Young-diagram inequalities for the SU(3) ladder with decorated rungs

For each n ∈ ℤ, the sites aₙ, bₙ and cₙ have three states (colours), P swaps two sites, and

H = Σₙ [−2 [P(aₙ, aₙ₊₁) + P(cₙ, cₙ₊₁)] + P(aₙ, bₙ) + P(bₙ, cₙ)].

Bound the ground-state energy per cell, e, in exact rationals.

Bounds and percentage ranges are rounded outwards (lower ends down, upper ends up). The gap and percentages come from the printed bounds.

Averaged over n, let x = ⟨P(aₙ, aₙ₊₁) + P(cₙ, cₙ₊₁)⟩/2 and y = ⟨P(aₙ, bₙ) + P(bₙ, cₙ)⟩/2, so that e = −4x + 2y. A block here is two groups of sites, with one coupling inside each and one between them. The sum P(A) of all swaps in a group equals Σ(column − row) over the boxes of its Young diagram, which has at most three rows and is written by row lengths. The swaps across are P(A; B) = P(A ∪ B) − P(A) − P(B), and α⊗β → γ gives the diagrams of A, B and A ∪ B. A block's lowest level, averaged over its images under the lattice's symmetries, is a linear inequality on the means, and a linear program combines these.

Single bonds give x ≤ 1 and y ≥ −1, so e ≥ −4 − 2 = −6. Such blocks of three, four, five or six gain nothing in x and y alone.

All two-group blocks of up to six among seven consecutive sites (ordered a₁, b₁, c₁, a₂, …), with 10 unknowns, stay at −6.

From above, take products of antisymmetrized blocks. A swap is −1 inside one, and between blocks its mean is the chance of equal colours. Periods of 1, 2, 3 and 4 cells were searched.
- Single sites, repeated every cell: give colour 1 to a₁, c₁ and colour 2 to b₁. Then x = 1 and y = 0, so e ≤ −4.
- Pairs: nothing lower was found.
- Up to three sites: nothing lower was found.

Numerically, weighted clusters of 9 sites certify e ≥ −5.061 (3 s for the best cluster tried), and a matrix-product state of bond dimension 32 certifies e ≤ −4.821 (2 s). The gap between the rational bounds −6 and −4 is 2.00, about 48% of the best upper bound's depth below the infinite-temperature energy of −2/3. By the numerical bounds, the rational lower bound's own error is 46 to 59% of that gap.

The matrix-product state has x = 0.870 and y = −0.671 (uncertified). Its excess over −6 is the sum of each inequality's slack times its multiplier:

inequality | slack | multiplier | product
x ≤ 1 | 0.130 | 4 | 0.520
y ≥ −1 | 0.329 | 2 | 0.658

These products, from the rounded means, add up to 1.178.